Bottom of the lowest band, from local energies, in a hexagonal lattice with space group P3̄1m

A particle in the infinite continuum has H = −∇² + V, where

V = 1.5 C₁ − 0.8 C₂
C₁ = cos x + cos y + cos(x − y)
C₂ = cos(2x − y + z) + cos(x − 2y − z) + cos(x + y − z)

The coordinates are the phases bᵢ·r of the cell's reciprocal basis, so ∇² = ∂x² + ∂x∂y + ∂y² + 0.5∂z², with energies in units of ħ²b₁²/2m. Reciprocal vectors G = (h, j, l) have integer entries, and |G|² = h² + hj + j² + 0.5l². Bound the least energy E₀, which is measured from V's mean.

Bounds are rounded outwards (lower ones down, upper ones up). Percentages come from the printed numbers.

Term by term V ≥ −(1.5×3 + 0.8×3) = −6.9, and subdividing the cell proves V ≥ v = −4.66. To improve on E₀ ≥ −4.66, write H = (∇ + ∇S)†·(∇ + ∇S) + ε, with S real and periodic. Here ε = V + ∇²S − |∇S|² is the local energy of exp(−S). The first term is nonnegative and annihilates exp(−S), so min ε ≤ E₀ ≤ max ε (Barta).

Build S from C₁ and C₂. Each symmetrized wave C below has −∇²C = tC, so its coefficient in ∇Cᵢ·∇Cⱼ is that in CᵢCⱼ times (tᵢ + tⱼ − t)/2.

wave | t | size at most
C₁ | 1 | 3
C₂ | 3.5 | 3
C₃ = [cos x + cos y + cos(x − y)] cos z | 1.5 | 3
C₄ = cos(2x − y) + cos(x − 2y) + cos(x + y) | 3 | 3
C₅ = cos 2x + cos 2y + cos(2x − 2y) | 4 | 3
C₆ = [cos 2x + cos 2y + cos(2x − 2y)] cos z | 4.5 | 3
C₇ = cos(2x − y − 2z) + cos(x − 2y + 2z) + cos(x + y + 2z) | 5 | 3
C₈ = cos(3x − 2y + z) + cos(3x − y + z) + cos(2x − 3y − z) + cos(2x + y − z) + cos(x − 3y − z) + cos(x + 2y − z) | 7.5 | 6
C₉ = cos 3x + cos 3y + cos(3x − 3y) | 9 | 3
C₁₀ = cos(4x − 2y + 2z) + cos(2x − 4y − 2z) + cos(2x + 2y − 2z) | 14 | 3

C₁² = 3/2 + C₁ + C₄ + (1/2) C₅, so |∇C₁|² = 3/2 + (1/2) C₁ − (1/2) C₄ − (1/2) C₅
C₁C₂ = C₃ + C₆ + (1/2) C₈, so ∇C₁·∇C₂ = (3/2) C₃ − (3/4) C₈
C₂² = 3/2 + C₇ + C₉ + (1/2) C₁₀, so |∇C₂|² = 21/4 + C₇ − C₉ − (7/4) C₁₀

For S = s₁C₁ + s₂C₂, ε has mean −1.5 s₁² − 5.25 s₂², and its terms include C₁ times 1.5 − s₁ − 0.5 s₁² and C₂ times −0.8 − 3.5 s₂.

The coefficients 1.5 and −8/35 would make ∇²S cancel V. Tuned for a term-by-term estimate, S = −0.23 C₂ gives
ε = −0.277725 + 1.5 C₁ + 0.005 C₂ − 0.0529 C₇ + 0.0529 C₉ + 0.092575 C₁₀.
The waves add up to at most 5.111 in size, so E₀ ≥ −5.39, which is no better than v.

Tuned for the true minimum, S = 0.39 C₁ − 0.19 C₂ gives
ε = −0.417675 + 1.03395 C₁ − 0.135 C₂ + 0.2223 C₃ + 0.07605 C₄ + 0.07605 C₅ − 0.0361 C₇ − 0.11115 C₈ + 0.0361 C₉ + 0.063175 C₁₀.
At (π, π/2, 0), ε ≈ −2.17, and subdivision proves −2.27 ≤ ε ≤ 3.8 everywhere.

Since min ε is concave in S, it can be maximized numerically, and then proved by subdivision. The listed waves join S in order of their terms' sizes in the last ε above. The shortfall is measured from the upper end of −1.5571 ≤ E₀ ≤ −1.5570, which Ritz's method and a Schur complement give in 603 fully symmetric functions (the ground state is positive, so it has that symmetry).

waves in S | rounded coefficients of C₁, C₂ | E₀ ≥ | relative shortfall | time
C₁ and C₂ | 0.38, −0.19 | −2.266 | 46% | 0.1 s
+ C₃, C₈ | 0.53, −0.20 | −1.904 | 22% | 1.6 s
+ C₄, C₅, C₁₀ | 0.37, −0.19 | −1.845 | 18% | 5.9 s
+ C₆, C₇, C₉ | 0.33, −0.16 | −1.819 | 17% | 0.7 s
+ 10 more from the previous row's ε | 0.71, −0.14 | −1.645 | 5.7% | 1.0 s
+ 20 more from the previous row's ε | 0.78, −0.18 | −1.591 | 2.2% | 2.2 s

Add one wave to C₁ and C₂ and optimize again, for six of the eight others. C₃ with a rounded coefficient of 0.29 gives E₀ ≥ −2.165 (removing 14% of the shortfall), C₅ with 0.053 gives −2.189 (11%), C₇ with −0.016 gives −2.207 (8.3%), C₈ with −0.021 gives −2.022 (34%) and C₁₀ with 0.0086 gives −2.102 (23%). C₄ removes little or nothing.

Second-order perturbation theory gives −1.5²×(3/2)/1 − 0.8²×(3/2)/3.5 ≈ −3.649, which is provably too low, by about 134% of |E₀|.